A quantum dot of 24 unit cubes in four layers

Layer 1:
· · · · ·
· · · · ·
A · · · ·
B · · · ·
· · · · ·

Layer 2:
· · · · ·
· · · · ·
C D · · ·
E F · · ·
G H I · ·

Layer 3:
· · J · ·
· · K L ·
· M N O ·
· P Q R S
· T U · ·

Layer 4:
· · · · ·
· · · · ·
· · V W ·
· X · · ·
· · · · ·

Layers are stacked along z, with x to the right and y up the page. Bound the lowest eigenvalue λ of the continuum −∇² in the union of A to X, with ψ = 0 on its surface. Where is the coarse lower bound's slack?

Bounds are rounded outwards (lower ones down, upper ones up). Gaps come from the printed bounds.

Enlarging the dot lowers λ, so the enclosing 5×5×4 box gives λ ≥ π²(1/25 + 1/25 + 1/16) ≥ 1.406. The ball of the same volume 24, with a radius just under 1.7895, lies lower too (Faber–Krahn), so λ ≥ π²/1.7895² ≥ 3.082. Along a wall-to-wall chord of length ℓ, the kinetic energy is at least π²/ℓ² per unit probability. Summed over the axis-parallel chords through a point, 1/ℓ² is 1/16 + 1/9 + 1/9 = 41/144 in P; 1/25 + 1/9 + 1/4 = 361/900 in N; 1/9 + 1/9 + 1/4 = 17/36 in F, H, M and O; 1/25 + 1/4 + 1/4 = 27/50 in U; 1/9 + 1/4 + 1/4 = 11/18 in C, D, E and T; 1/25 + 1/16 + 1 = 441/400 in Q; and no less in A, B, G, I, J, K, L, R, S, V, W and X. So λ ≥ 41π²/144 ≥ 2.810.

A plane section, which costs at least its own lowest level (certified separately), can replace two of the chords. Each cube then pays for its section and for the chord normal to it.

normal | sections and their lower bounds | a cheapest cube | λ ≥
x | DFHMPTX 3.26; ABCEG 4.69; IJKNQUV 7.94; LORW 8.10; S 19.73 | P: 3.26 + π²/16 | 3.87
y | ACDMNOVW 4.66; GHITU 4.69; BEFPQRSX 7.47; KL 12.33; J 19.73 | N: 4.66 + π²/25 | 5.05
z | JKLMNOPQRSTU 2.26; CDEFGHI 3.47; AB, VW 12.33; X 19.73 | P: 2.26 + π²/9 | 3.35

The inscribed 2×3×1 box CDEFGH gives λ ≤ 49π²/36 ≤ 13.44. A better trial state mixes the normalized ground states of four boxes, each extended by zero: u₁ on CDEFGH (2×3×1, level 13.44), u₂ on DFHMPT (1×3×2, level 13.44), u₃ on MNPQTU (2×3×1, level 13.44) and u₄ on HITU (2×1×2, level 14.81). Where they overlap, (∫uᵢuⱼ, ∫∇uᵢ·∇uⱼ) is (0.360, 2.18) for u₁u₂ and u₂u₃; (0.0684, 0.0751) for u₁u₄; (0.214, 1.30) for u₂u₄ and u₃u₄. These are rounded to the safe side, and ψ = 7u₁ + 10u₂ + 7u₃ + 5u₄ has ∫ψ² ≥ 364.968 and ∫|∇ψ|² ≤ 3868.027, so λ ≤ 10.60.

Hersch's method gives each shared face its own number p, and adds p∫ψ² over that face to the energy on one side and −p∫ψ² on the other, which changes nothing in total. Each cube then separates into intervals with these Robin coefficients at their ends (∞ at walls), and λ is at least the lowest cube's level. The table gives each interval's two coefficients and its ground state, with rounded constants and coordinates measured within the cube, and adds up the exact levels, each rounded down.

cube | x ends: ground state | y | z | level ≥
A | (∞, ∞): sin(πx) | (−0.7, ∞): sin(0.921(1−y)) | (∞, −1.9): sinh(1.80z) | 9.86 + 0.84 − 3.24 = 7.46
B | (∞, ∞): sin(πx) | (∞, 0.7): sin(1.92y) | (∞, −2.5): sinh(2.46z) | 9.86 + 3.68 − 6.08 = 7.46
C | (∞, −0.7): sin(0.921x) | (−0.5, ∞): sin(1.17(1−y)) | (1.9, ∞): sin(2.27(1−z)) | 0.84 + 1.35 + 5.14 = 7.33
D | (0.7, ∞): sin(1.92(1−x)) | (−0.4, ∞): sin(1.26(1−y)) | (∞, −0.2): sin(1.43z) | 3.68 + 1.59 + 2.05 = 7.32
E | (∞, −0.9): sin(0.542x) | (1.2, 0.5): cos(1.19y − 0.79) | (2.5, ∞): sin(2.38(1−z)) | 0.29 + 1.41 + 5.66 = 7.36
F | (0.9, ∞): sin(1.99(1−x)) | (0.2, 0.4): cos(0.750y − 0.26) | (∞, 0.1): sin(1.63z) | 3.97 + 0.56 + 2.66 = 7.19
G | (∞, −1.6): sinh(1.43x) | (∞, −1.2): sinh(0.790y) | (∞, ∞): sin(πz) | −2.04 − 0.63 + 9.86 = 7.19
H | (1.6, 1.6): cos(1.58x − 0.79) | (∞, −0.2): sin(1.43y) | (∞, 0.1): sin(1.63z) | 2.50 + 2.05 + 2.66 = 7.21
I | (−1.6, ∞): sinh(1.43(1−x)) | (∞, ∞): sin(πy) | (∞, −1.2): sinh(0.790z) | −2.04 + 9.86 − 0.63 = 7.19
J | (∞, ∞): sin(πx) | (−3.5, ∞): sinh(3.49(1−y)) | (∞, ∞): sin(πz) | 9.86 − 12.21 + 9.86 = 7.51
K | (∞, 1.1): sin(2.06x) | (−2.6, 3.5): sinh(2.60(1−y) + 0.95) | (∞, ∞): sin(πz) | 4.24 − 6.74 + 9.86 = 7.36
L | (−1.1, ∞): sinh(0.553(1−x)) | (−1.6, ∞): sinh(1.43(1−y)) | (∞, ∞): sin(πz) | −0.31 − 2.04 + 9.86 = 7.51
M | (∞, 0.6): sin(1.88x) | (−0.7, ∞): sin(0.921(1−y)) | (0.2, ∞): sin(1.69(1−z)) | 3.53 + 0.84 + 2.85 = 7.22
N | (−0.6, 0.8): sinh(0.513(1−x) + 0.76) | (0.3, 2.6): sin(1.32(1−y) + 0.47) | (∞, 2.7): sin(2.41z) | −0.27 + 1.75 + 5.81 = 7.29
O | (−0.8, ∞): sin(0.759(1−x)) | (0.9, 1.6): cos(1.41y − 0.57) | (∞, 1.5): sin(2.17z) | 0.57 + 1.99 + 4.72 = 7.28
P | (∞, 1.5): sin(2.17x) | (0.6, 0.7): cos(1.08y − 0.51) | (−0.1, 3.5): sin(1.16(1−z) + 0.32) | 4.72 + 1.16 + 1.35 = 7.23
Q | (−1.5, 1.7): sinh(1.49(1−x) + 1.4) | (−0.1, −0.3): cosh(0.652y − 0.15) | (∞, ∞): sin(πz) | −2.23 − 0.43 + 9.86 = 7.20
R | (−1.7, 3.5): sinh(1.66(1−x) + 0.51) | (∞, −0.9): sin(0.542y) | (∞, ∞): sin(πz) | −2.75 + 0.29 + 9.86 = 7.40
S | (−3.5, ∞): sinh(3.49(1−x)) | (∞, ∞): sin(πy) | (∞, ∞): sin(πz) | −12.21 + 9.86 + 9.86 = 7.51
T | (∞, 0.9): sin(1.99x) | (∞, −0.6): sin(1.05y) | (−0.1, ∞): sin(1.50(1−z)) | 3.97 + 1.10 + 2.26 = 7.33
U | (−0.9, ∞): sin(0.542(1−x)) | (∞, 0.1): sin(1.63y) | (1.2, ∞): sin(2.09(1−z)) | 0.29 + 2.66 + 4.37 = 7.32
V | (∞, 1.3): sin(2.12x) | (∞, ∞): sin(πy) | (−2.7, ∞): sinh(2.67(1−z)) | 4.49 + 9.86 − 7.16 = 7.19
W | (−1.3, ∞): sinh(0.978(1−x)) | (∞, ∞): sin(πy) | (−1.5, ∞): sinh(1.29(1−z)) | −0.96 + 9.86 − 1.66 = 7.24
X | (∞, ∞): sin(πx) | (∞, ∞): sin(πy) | (−3.5, ∞): sinh(3.49(1−z)) | 9.86 + 9.86 − 12.21 = 7.51

Hence λ ≥ 7.19, set by F, G, I and V, which beats the planes' 5.05. Subdividing tightens this. Each row below uses the optimal p on its grid for the lower bound, and Rayleigh–Ritz with piecewise triquadratic functions for the upper one. Graded parts grow as 1:3:5 from both ends.

parts per side | numbers p | functions | lower | upper | gap/upper | time
1 | 34 | 69 | 7.27 | 9.14 | 20% | 10 ms
2 equal | 424 | 987 | 7.92 | 8.95 | 12% | 60 ms
4 equal | 4000 | 9975 | 8.36 | 8.85 | 5.5% | 0.6 s
4 graded | 4000 | 9975 | 8.47 | 8.82 | 4.0% | 0.8 s
6 graded | 14184 | 36179 | 8.62 | 8.81 | 2.2% | 9.6 s

With undivided cubes, the best p makes all 24 levels equal, and their Lagrange multipliers act as probabilities. On the best trial state the 24 inequalities have a total slack of 8.81 − 7.27 ≈ 1.5. The shares, uncertified, are:

cube | multiplier | trial probability | slack
P | 20.6% | 22.8% | 22.1%
F | 17.3% | 16.3% | 20.8%
T | 6.9% | 10.7% | 5.0%
H | 8.0% | 10.0% | 10.0%
Q | 7.0% | 7.4% | 3.7%
M | 6.4% | 5.7% | 7.5%
N | 5.9% | 5.1% | 6.4%
E | 8.0% | 4.8% | 6.9%
U | 3.4% | 4.6% | 3.8%
D | 5.6% | 4.3% | 6.0%
C | 3.2% | 1.7% | 2.1%
I | 1.3% | 1.5% | 1.5%
O | 0.9% | 1.3% | 0.8%
G | 1.3% | 1.3% | 0.8%
V | 0.8% | 0.5% | 0.5%
X | 0.5% | 0.4% | 0.8%
B | 1.2% | 0.4% | 0.5%
A | 0.7% | 0.2% | 0.2%
the other six together | 1.0% | 1.0% | 0.6%